The monomer–dimer gas on the stacked checkerboard lattice with two types of bond

The infinite stacked checkerboard lattice has sites A and B in each cell (r₁,r₂,r₃). With a bare letter meaning cell 0, the bonds of type 1 are the translates of A–B, A–B(1,0,0), A–B(0,−1,0) and A–B(1,−1,0); those of type 2 are the translates of A–A(1,0,0), A–A(0,0,1), B–B(0,1,0) and B–B(0,0,1). Dimers cover bonds, no two sharing a site, with activity 2z on type 1 and z on type 2, where z = 2. Bound the pressure p = lim (ln Z)/N per site.

Bounds are rounded outwards (lower ones down, upper ones up), and the gaps between them come from the printed numbers.

By Heilmann–Lieb the matching polynomial's roots are real, with squares x ≤ 4×11 = 44, as a path continues along bonds of total weight at most 11. So p is the mean of g(x) = ½ ln(1 + 2x), whose derivatives alternate in sign. By Godsil, ⟨xᵏ⟩ counts closed walks of length 2k on the tree of self-avoiding paths, each outward step weighted by its activity over z.

From any site, the paths of 1, 2, … steps weigh 12, 124, 1236, 12148, 118764, and the closed walks of 2, 4, … steps 12, 12² + 4×2×10 + 4×11 = 268, 12³ + 2×12×124 + 4×2×10² + 4×11² + 1236 = 7224, then 213636 and 6678552.
With four rings of 3 bonds per cell, of total weight 16, the mean first departs from that on the tree of all non-reversing paths at k = 3: 7272 − 6×16/2 = 7224.

For k = 0, 1, …, the moments mₖ = ⟨xᵏ⟩ begin 1, 12, 268, 7224, 213636, 6678552, 216664048, 7217907856. The means of (44 − x)xᵏ begin 32, 260, 4568, 104220, 2721432, 77192240.

A Gauss, Radau or Lobatto rule replaces the spectrum by a few weighted nodes with the same moments up to order K, fixing none, one or both ends of x's range as nodes. The others are the roots of a polynomial that is orthogonal under the weight which vanishes at those ends. The rule integrates a Hermite interpolant of g, whose remainder has one sign, so rules with a node at 0 give lower bounds and the others upper bounds.
K = 1: Lobatto gives (8/11) g(0) + (3/11) g(44), so p ≥ 0.612.
   Gauss gives g(12), so p ≤ 1.610.
K = 2: Radau gives (31/67) g(0) + (36/67) g(67/3), so p ≥ 1.026.
   Radau gives (256/287) g(65/8) + (31/287) g(44) ≈ 1.2701 + 0.2424, so p ≤ 1.513.
K = 3: Lobatto gives 0.3909 g(0) + 0.5599 g(1142/65) + 0.04916 g(44) ≈ 0 + 1.004 + 0.110, so p ≥ 1.114.
   Gauss, from the roots of 31x² − 1002x + 3716, gives 0.6750 g(4.274) + 0.3250 g(28.05) ≈ 0.762 + 0.657, so p ≤ 1.419.
K = 4: Radau, from the roots of 929x² − 39225x + 316767, gives 0.3000 g(0) + 0.485693 g(10.8784) + 0.21428 g(31.344) ≈ 0 + 0.75886 + 0.44506, so p ≥ 1.203.
   Radau, from the roots of 4911x² − 134210x + 389411, gives 0.6032 g(3.300) + 0.37297 g(24.028) + 0.02381 g(44) ≈ 0.6117 + 0.7260 + 0.0534, so p ≤ 1.392.
K = 5: Lobatto, from the roots of 389411x² − 14468460x + 98105811, gives 0.2679 g(0) + 0.45868 g(8.9241) + 0.2615 g(28.23) + 0.01191 g(44) ≈ 0 + 0.6734 + 0.5297 + 0.0267, so p ≥ 1.229.
   Gauss, from the roots of 95039x³ − 4954056x² + 62829399x − 112827516, gives 0.4921 g(2.143) + 0.3579 g(16.59) + 0.1500 g(33.39) ≈ 0.410 + 0.632 + 0.316, so p ≤ 1.358.

Gaps are relative to the last row's midpoint, p ≈ 1.30.
K | p ≥ | p ≤ | gap/p
6 | 1.260 | 1.347 | 6.7%
7 | 1.270 | 1.332 | 4.8%
8 | 1.283 | 1.327 | 3.4%
9 | 1.288 | 1.320 | 2.5%
These rules and 9 exact moments took 1 s. The Mayer series begins 12 − 268 + 9632 − 427272 ≈ −417896, with growing terms. Over a range of z, K = 8 gives:
z | p ≥ | p ≤
1/2 | 0.7778 | 0.7832
1 | 1.021 | 1.040
2 | 1.283 | 1.327
4 | 1.556 | 1.638
8 | 1.836 | 1.964
20 | 2.210 | 2.409

The covered share of the sites is ρ = ⟨zx/(1 + zx)⟩. Its derivatives in x alternate too, and the rules without the top node are Padé approximants. These are the first few.
ρ ≤ 12z/(1 + 12z) = 0.9600
ρ ≥ 36z/(3 + 67z) ≥ 0.5255
ρ ≤ (372z + 3716z²)/(31 + 1002z + 3716z²) ≤ 0.9237
ρ ≥ (11148z + 221728z²)/(929 + 39225z + 316767z²) ≥ 0.6752
ρ ≤ (1140468z + 33978220z² + 112827516z³)/(95039 + 4954056z + 62829399z² + 112827516z³) ≤ 0.8943
K = 9 gives 0.783 ≤ ρ ≤ 0.857. The Bethe approximation, which ignores rings, gives p ≈ 1.3078, and that is not excluded by the bounds.